Positive operators on two qubits: is AB + BA ≥ 0?

X, Y, Z are Pauli matrices, and a string is a product of them. Show that A and B are nonnegative, and decide whether AB + BA ≥ 0, as it would be for numbers.
  (a) A = 5 + Z₂ − 4Z₁Z₂; B = 6 − 4X₁ + 2X₂
  (b) A = 6 + 4Z₂ + 2Z₁Z₂; B = 6 − 2X₁ + 4X₂
  (c) A = 2 + Z₂ − Z₁Z₂; B = 6 + 4X₁ + 2X₂
  (d) A = 6 − Z₂ − 4Z₁Z₂; B = 5 + 4X₁ + X₂

Bounds are rounded outwards (lower ones down, upper ones up).

(a) A sum Σ aP of mutually anticommuting strings squares to Σ a², so it is at least −√(Σ a²). Splitting the terms into such groups,
  Z₂ − 4Z₁Z₂ ≥ −5 (term by term)
and A ≥ 0. Likewise
  −4X₁ + 2X₂ ≥ −6 (term by term)
and B ≥ 0. If A and B commuted, that would settle it. But AB − BA = 4iY₂ + 32iY₁Z₂ − 16iZ₁Y₂.

Anticommuting pairs drop out of the symmetric product: AB + BA = 60 − 8X₁Z₂ + 12Z₂ − 48Z₁Z₂ − 40X₁ + 20X₂. The question is whether M = AB + BA = 60 + 4H is nonnegative, where H = −2X₁Z₂ + 3Z₂ − 12Z₁Z₂ − 10X₁ + 5X₂.

Take the state (unnormalized, with Z = 1 on ↑):
  3|↑↑⟩ − 2|↑↓⟩ + 2|↓↑⟩ − 6|↓↓⟩ on sites 1 and 2, with ⟨X₁⟩ = 36/53, ⟨X₂⟩ = −36/53, ⟨Z₂⟩ = −27/53, ⟨X₁Z₂⟩ = −12/53, ⟨Z₁Z₂⟩ = 37/53
This gives ⟨H⟩ = −2·(−12/53) + 3·(−27/53) − 12·(37/53) − 10·(36/53) + 5·(−36/53) = −1041/53 ≤ −19.6415. Then ⟨M⟩ = 60 + 4·(−1041/53) = −984/53 ≤ −18.5660, so the inequality is false. M's least eigenvalue (uncertified) is about −18.717.

(b) Grouping the terms,
  4Z₂ + 2Z₁Z₂ ≥ −6 (term by term)
and A ≥ 0. Likewise
  −2X₁ + 4X₂ ≥ −6 (term by term)
and B ≥ 0. But AB − BA = 32iY₂ − 8iY₁Z₂ + 16iZ₁Y₂.

Now AB + BA = 72 − 16X₁Z₂ + 48Z₂ + 24Z₁Z₂ − 24X₁ + 48X₂. The question is whether M = AB + BA = 72 + 8H is nonnegative, where H = −2X₁Z₂ + 6Z₂ + 3Z₁Z₂ − 3X₁ + 6X₂.

Take the state:
  |↑↑⟩ − 3|↑↓⟩ + |↓↑⟩ − |↓↓⟩ on sites 1 and 2, with ⟨X₁⟩ = 2/3, ⟨X₂⟩ = ⟨Z₂⟩ = ⟨Z₁Z₂⟩ = −2/3, ⟨X₁Z₂⟩ = −1/3
This gives ⟨H⟩ = −2·(−1/3) + 6·(−2/3) + 3·(−2/3) − 3·(2/3) + 6·(−2/3) = −34/3 ≤ −11.3333. Then ⟨M⟩ = 72 + 8·(−34/3) = −56/3 ≤ −18.6666, so the inequality is false. M's least eigenvalue is about −19.331.

(c) Grouping the terms,
  Z₂ − Z₁Z₂ ≥ −2 (term by term)
and A ≥ 0. Likewise
  4X₁ + 2X₂ ≥ −6 (term by term)
and B ≥ 0. But AB − BA = 4iY₂ − 8iY₁Z₂ − 4iZ₁Y₂.

Now AB + BA = 24 + 8X₁Z₂ + 12Z₂ − 12Z₁Z₂ + 16X₁ + 8X₂. The question is whether M = AB + BA = 24 + 4H is nonnegative, where H = 2X₁Z₂ + 3Z₂ − 3Z₁Z₂ + 4X₁ + 2X₂.

Take the state:
  |↑↑⟩ − |↑↓⟩ − |↓↑⟩ + 3|↓↓⟩ on sites 1 and 2, with ⟨X₁⟩ = ⟨X₂⟩ = ⟨Z₂⟩ = −2/3, ⟨X₁Z₂⟩ = 1/3, ⟨Z₁Z₂⟩ = 2/3
This gives ⟨H⟩ = 2·(1/3) + 3·(−2/3) − 3·(2/3) + 4·(−2/3) + 2·(−2/3) = −22/3 ≤ −7.3333. Then ⟨M⟩ = 24 + 4·(−22/3) = −16/3 ≤ −5.3333, so the inequality is false. M's least eigenvalue is about −5.402.

(d) Grouping the terms,
  −Z₂ − 4Z₁Z₂ ≥ −5 (term by term)
and A ≥ 1. Likewise
  4X₁ + X₂ ≥ −5 (term by term)
and B ≥ 0. But AB − BA = −2iY₂ − 32iY₁Z₂ − 8iZ₁Y₂.

Now AB + BA = 60 − 8X₁Z₂ − 10Z₂ − 40Z₁Z₂ + 48X₁ + 12X₂. The question is whether M = AB + BA = 60 + 2H is nonnegative, where H = −4X₁Z₂ − 5Z₂ − 20Z₁Z₂ + 24X₁ + 6X₂.

Take the state:
  5|↑↑⟩ − 2|↑↓⟩ − 2|↓↑⟩ + 3|↓↓⟩ on sites 1 and 2, with ⟨X₁⟩ = ⟨X₂⟩ = −16/21, ⟨Z₂⟩ = 8/21, ⟨X₁Z₂⟩ = −4/21, ⟨Z₁Z₂⟩ = 13/21
This gives ⟨H⟩ = −4·(−4/21) − 5·(8/21) − 20·(13/21) + 24·(−16/21) + 6·(−16/21) = −764/21 ≤ −36.3809. Then ⟨M⟩ = 60 + 2·(−764/21) = −268/21 ≤ −12.7619, so the inequality is false. M's least eigenvalue is about −13.039.